Sharing out the kinetic energy in H₈⁷⁺ as a piece of the diamond lattice

Nuclei 1–8, each of charge 1, are fixed at (0,0,2), (0,2,4), (1,1,3), (2,2,2), (3,1,1), (3,3,3), (4,2,0) and (4,4,2), in units of 1/√3. An electron in ℝ³, at distances r₁, …, r₈ from them, has H = −½Δ − 1/r₁ − … − 1/r₈ in atomic units. How well do fragments of fewer than 8 nuclei bound its ground energy E from below?

Bounds are rounded outwards (lower ones down, upper ones up). Gaps, and the percentages of them closed, come from the printed bounds.

The point group Cs makes the sites within {1,2}, {5,6} and {7,8} equivalent. The distances are
site | to 1 | to 2 | to 3 | to 4 | to 5 | to 6 | to 7 | to 8
1 | 0 | 1.63 | 1 | 1.63 | 1.91 | 2.52 | 2.83 | 3.27
3 | 1 | 1 | 0 | 1 | 1.63 | 1.63 | 2.52 | 2.52
4 | 1.63 | 1.63 | 1 | 0 | 1 | 1 | 1.63 | 1.63
5 | 1.91 | 2.52 | 1.63 | 1 | 0 | 1.63 | 1 | 1.91
7 | 2.83 | 3.27 | 2.52 | 1.63 | 1 | 1.91 | 0 | 1.63

If H is an average of Hamiltonians with charges on fewer sites, E is at least the average of their ground energies, since H's ground state is a trial state for each of these fragments. If each fragment's weight is shared among its images under Cs, it's enough to match the total charges 2 on {1,2}, 1 on {3}, 1 on {4}, 2 on {5,6} and 2 on {7,8}. Single atoms do best with charge 8 each and the weights 1/4, 1/8, 1/8, 1/4 and 1/4, which gives E ≥ −32. For more sites, a search with linear programs picks weights, and charges in steps of 0.5. Beyond pairs it skips some sets of sites, favouring the most spread out. Pairs are certified in spheroidal coordinates, larger fragments by Birman–Schwinger.

With nearest-neighbour pairs:
−½Δ − 5/r₁ − 2.5/r₃ (sites 1 apart) ≥ −15.04, weight 2/5
−½Δ − 5/r₄ − 3/r₅ (sites 1 apart) ≥ −15.55, weight 1/5
−½Δ − 3.5/r₅ − 5/r₇ (sites 1 apart) ≥ −16.08, weight 2/5
The charges add up: (2/5)(5) = 2 on {1,2}; (2/5)(2.5) = 1 on {3}; (1/5)(5) = 1 on {4}; (1/5)(3) + (2/5)(3.5) = 2 on {5,6}; (2/5)(5) = 2 on {7,8}. So E ≥ −(2/5)(15.04) − (1/5)(15.55) − (2/5)(16.08) ≥ −15.56.

With all pairs:
−½Δ − 4/r₁ − 4/r₆ (sites 2.52 apart) ≥ −9.60, weight 1/2
−½Δ − 4/r₃ − 4/r₇ (sites 2.52 apart) ≥ −9.60, weight 1/4
−½Δ − 4/r₄ − 4/r₇ (sites 1.63 apart) ≥ −10.58, weight 1/4
The charges add up: (1/2)(4) = 2 on {1,2}; (1/4)(4) = 1 on {3}; (1/4)(4) = 1 on {4}; (1/2)(4) = 2 on {5,6}; (1/4)(4) + (1/4)(4) = 2 on {7,8}. So E ≥ −(1/2)(9.60) − (1/4)(9.60) − (1/4)(10.58) ≥ −9.85.

With triples:
−½Δ − 3/r₁ − 3/r₂ − 3/r₄ (sites 1.63, 1.63, 1.63 apart) ≥ −8.71, weight 20/213
−½Δ − 2.5/r₁ − 2/r₄ − 2.5/r₈ (sites 1.63, 3.27, 1.63 apart) ≥ −5.42, weight 8/71
−½Δ − 3/r₁ − 2.5/r₄ − 3/r₈ ≥ −7.21, weight 14/71
−½Δ − 2.5/r₁ − 2.5/r₆ − 2.5/r₇ (sites 2.52, 2.83, 1.91 apart) ≥ −5.62, weight 16/71
−½Δ − 3/r₃ − 3/r₅ − 3/r₆ (sites 1.63, 1.63, 1.63 apart) ≥ −8.71, weight 31/213
−½Δ − 2.5/r₃ − 2.5/r₅ − 2.5/r₈ (sites 1.63, 2.52, 1.91 apart) ≥ −6.20, weight 16/71
The charges add up: (20/213)(6) + (8/71)(2.5) + (14/71)(3) + (16/71)(2.5) = 2 on {1,2}; (31/213)(3) + (16/71)(2.5) = 1 on {3}; (20/213)(3) + (8/71)(2) + (14/71)(2.5) = 1 on {4}; (16/71)(2.5) + (31/213)(6) + (16/71)(2.5) = 2 on {5,6}; (8/71)(2.5) + (14/71)(3) + (16/71)(2.5) + (16/71)(2.5) = 2 on {7,8}. So E ≥ −(20/213)(8.71) − (8/71)(5.42) − (14/71)(7.21) − (16/71)(5.62) − (31/213)(8.71) − (16/71)(6.20) ≥ −6.79.

With quadruples:
−½Δ − 2/r₁ − 2/r₂ − 2/r₄ − 2/r₇ (sites 1.63, 1.63, 2.83, 1.63, 3.27, 1.63 apart) ≥ −5.93, weight 1/27
−½Δ − 2/r₁ − 2/r₂ − 2/r₅ − 2/r₆ (sites 1.63, 1.91, 2.52, 2.52, 1.91, 1.63 apart) ≥ −5.65, weight 1/45
−½Δ − 1.5/r₁ − 2/r₃ − 2/r₆ − 2.5/r₇ (sites 1, 2.52, 2.83, 1.63, 2.52, 1.91 apart) ≥ −5.90, weight 2/5
−½Δ − 2/r₁ − 1.5/r₄ − 1.5/r₆ − 1.5/r₇ (sites 1.63, 2.52, 2.83, 1, 1.63, 1.91 apart) ≥ −4.81, weight 2/45
−½Δ − 2.5/r₁ − 2/r₄ − 1.5/r₆ − 2/r₇ ≥ −6.36, weight 58/135
−½Δ − 3/r₃ − 3/r₅ − 3/r₆ (sites 1.63, 1.63, 1.63 apart) ≥ −8.71, weight 1/15
The charges add up: (1/27)(4) + (1/45)(4) + (2/5)(1.5) + (2/45)(2) + (58/135)(2.5) = 2 on {1,2}; (2/5)(2) + (1/15)(3) = 1 on {3}; (1/27)(2) + (2/45)(1.5) + (58/135)(2) = 1 on {4}; (1/45)(4) + (2/5)(2) + (2/45)(1.5) + (58/135)(1.5) + (1/15)(6) = 2 on {5,6}; (1/27)(2) + (2/5)(2.5) + (2/45)(1.5) + (58/135)(2) = 2 on {7,8}. So E ≥ −(1/27)(5.93) − (1/45)(5.65) − (2/5)(5.90) − (2/45)(4.81) − (58/135)(6.36) − (1/15)(8.71) ≥ −6.24.

All 8 nuclei together, with 9 Sturmian shells each, give −5.680 ≤ E ≤ −5.667 in 2.4 s. Gaps are measured from −5.667.
fragments | site sets tried | lower | gap/(−E) | previous gap closed | added time
atoms | 5 | −32 | 465% | – | –
nearest-neighbour pairs | 4 | −15.56 | 175% | 62% | 0.4 s
all pairs | 16 | −9.85 | 74% | 58% | 0.6 s
triples | 15 | −6.79 | 20% | 73% | 20 s
quadruples | 12 | −6.24 | 10% | 49% | 22 s

By weight, the chosen pairs are 2.30 apart, against 1.84 over all 28 pairs. Searching again without one pair and its equivalents takes −9.85 to −10.00 for {1,6}, −10.00 for {3,7} and −9.99 for {4,7}. The pair bound lets each fragment choose its own state, with these uncertified moments:
state | ⟨−½Δ⟩ | ⟨1/r⟩ at 1,2 | ⟨1/r⟩ at 3 | ⟨1/r⟩ at 4 | ⟨1/r⟩ at 5,6 | ⟨1/r⟩ at 7,8
{1,6}, charges 4, 4 | 7.95 | 2.19 | – | – | 2.19 | –
{3,7}, charges 4, 4 | 7.95 | – | 2.19 | – | – | 2.19
{4,7}, charges 4, 4 | 7.49 | – | – | 2.26 | – | 2.26
all 8 | 1.3 | 0.650 | 1.05 | 1.44 | 0.966 | 0.624
On average they pay 7.84 of kinetic energy for 17.7 of attraction, where the real state pays 1.3 for 7.0.

The nuclei repel by at least 17.50, so the −15.56 from nearest-neighbour pairs, unlike the atoms' bound, puts this geometry above −0.5, the energy of hydrogen and 7 distant bare nuclei.